27 particles with the Coulomb repulsion 1/r in a periodic 3D cell

27 identical classical particles lie in a periodic cell of volume 27, which is the primitive cell of a bcc lattice. They and their images interact by v(r) = 1/r, in a uniform neutralizing background. Enclose e₀, the least value of the energy per particle e.

Bounds, including the one on the difference from the infinite crystal, are rounded outwards (lower ones down, upper ones up) after allowing for numerical error, which can move even a round value. Gaps come from the printed bounds.

The edges are 3.273, 3.273, 3.273, and the wave exp(2πik·x) with indices (n₁ n₂ n₃) has k² = q/7.143, where q = n₁² + n₂² + n₃² + n₁n₂ + n₁n₃ + n₂n₃. Take Ewald's split v = s + w with s = erfc(√π r)/r, and let a hat denote the Fourier transform. Then e = b + ½ Σ s(r) + ½ Σ m ŵ(k). The first sum is over a particle's partners and images, averaged over particles, and the second over k ≠ 0, with m = |Σ exp(2πik·x)|²/729. The constant is b = [−ŝ(0) − w(0)]/2 = −1.5. Both sums are nonnegative, so e₀ ≥ −1.5001.

A Bravais lattice fits if its reciprocal basis has integer indices with determinant ±27. The best found are:
basis | q | first three r (partners) | ½ Σ s | ½ Σ m ŵ | e, at most
(0 3 0) (3 −3 0) (2 −1 −3) | 9, 9, 9 | 1.091 (8), 1.26 (6), 1.782 (12) | 0.0267 | 0.0291 | −1.4442
(3 −1 0) (2 2 −3) (2 −1 −3) | 7, 9, 9 | 1.029 (2), 1.091 (6), 1.26 (4) | 0.029560 | 0.033443 | −1.4369
(1 0 2) (3 −1 −2) (0 3 −3) | 7, 7, 9 | 0.977 (2), 1.029 (2), 1.091 (2) | 0.0346 | 0.0392 | −1.4262
(1 0 2) (2 1 −3) (3 −3 0) | 7, 7, 9 | 0.939 (2), 1.091 (4), 1.242 (4) | 0.0356 | 0.0394 | −1.4250
None of 304 numerical descents beats the first.

Following Delsarte and Yudin, move a function g(x) = Σ g_k cos(2πk·x)/27 from the first sum to the second. Both stay nonnegative if g lies below s summed over images and g_k ≥ −ŵ(k), and the bound rises by [g₀ − g(0)]/2. Linear programs find g, and Taylor bounds on boxes prove the inequality. Gaps are relative to the 0.0558 between b and the upper bound. Unused waves have g_k = 0, so their ½ Σ m ŵ is dropped, which is listed for the best trial on the same scale. The relaxed (dual) optimum can give an unused wave an impossible m ≤ −0.002, and the first with k² < 5.5 is named.
q up to | waves | lower bound | gap | dropped | violated | seconds
2 | 18 | −1.4954 | 92% | 52% | m(2 0 −1) = −0.25 | 0.2
5 | 78 | −1.4777 | 60% | 52% | m(3 −1 −1) = −0.35 | 0.2
8 | 140 | −1.4754 | 56% | 52% | m(4 0 −1) = −0.0025 | 0.3
17 | 428 | −1.4474 | 5.7% | 0.26% | m(4 2 −3) = −0.13 | 0.6
26 | 790 | −1.4464 | 3.9% | under 0.1% | m(4 4 −4) = −0.0031 | 1.6
34 | 1204 | −1.4463 | 3.8% | under 0.1% | m(7 −1 −2) = −0.024 | 2.3
So −1.4463 ≤ e₀ ≤ −1.4442.

Some waves of the best certificate, with m averaged over those related by symmetry (uncertified; 0 means zero within the solvers' tolerance):
indices | number | q | k | ŵ | ŵ + g_k | m, relaxed | m, trial
(1 0 0) | 12 | 1 | 0.374 | 1.46 | 1.45 | 0 | 0
(1 1 −1) | 6 | 2 | 0.529 | 0.472 | 0.446 | 0 | 0
(2 0 −1) | 24 | 3 | 0.648 | 0.203 | 0.173 | 0 | 0
(2 0 0) | 12 | 4 | 0.748 | 0.0979 | 0.0709 | 0 | 0
(2 1 −1) | 24 | 5 | 0.837 | 0.0504 | 0.0270 | 0 | 0
(3 −1 −1) | 8 | 6 | 0.916 | 0.0271 | 0.00711 | 0 | 0
(3 0 −1) | 48 | 7 | 0.990 | 0.0150 | 0 | 0.00099 | 0
(2 2 −2) | 6 | 8 | 1.058 | 0.00843 | 0.00020 | 0 | 0
(3 0 0) | 12 | 9 | 1.122 | 0.00483 | 0 | 0.53 | 0.50
(3 1 −2) | 24 | 9 | 1.122 | 0.00483 | 0 | 0.18 | 0.25
(3 1 −1) | 24 | 10 | 1.183 | 0.00280 | 0 | 0.026 | 0
(4 −1 −1) | 24 | 11 | 1.241 | 0.00164 | 0 | 0.025 | 0
(4 0 −2) | 24 | 12 | 1.296 | 0.000967 | 0 | 0.057 | 0
Over all waves, and from unrounded values, the trial's ½ Σ (ŵ + g_k) m is under 1% of the gap, and its pairs' s − g is the rest.

The infinite bcc crystal has e = −1.4442. The trial matches that, and nothing in this cell is more than 0.0021 lower.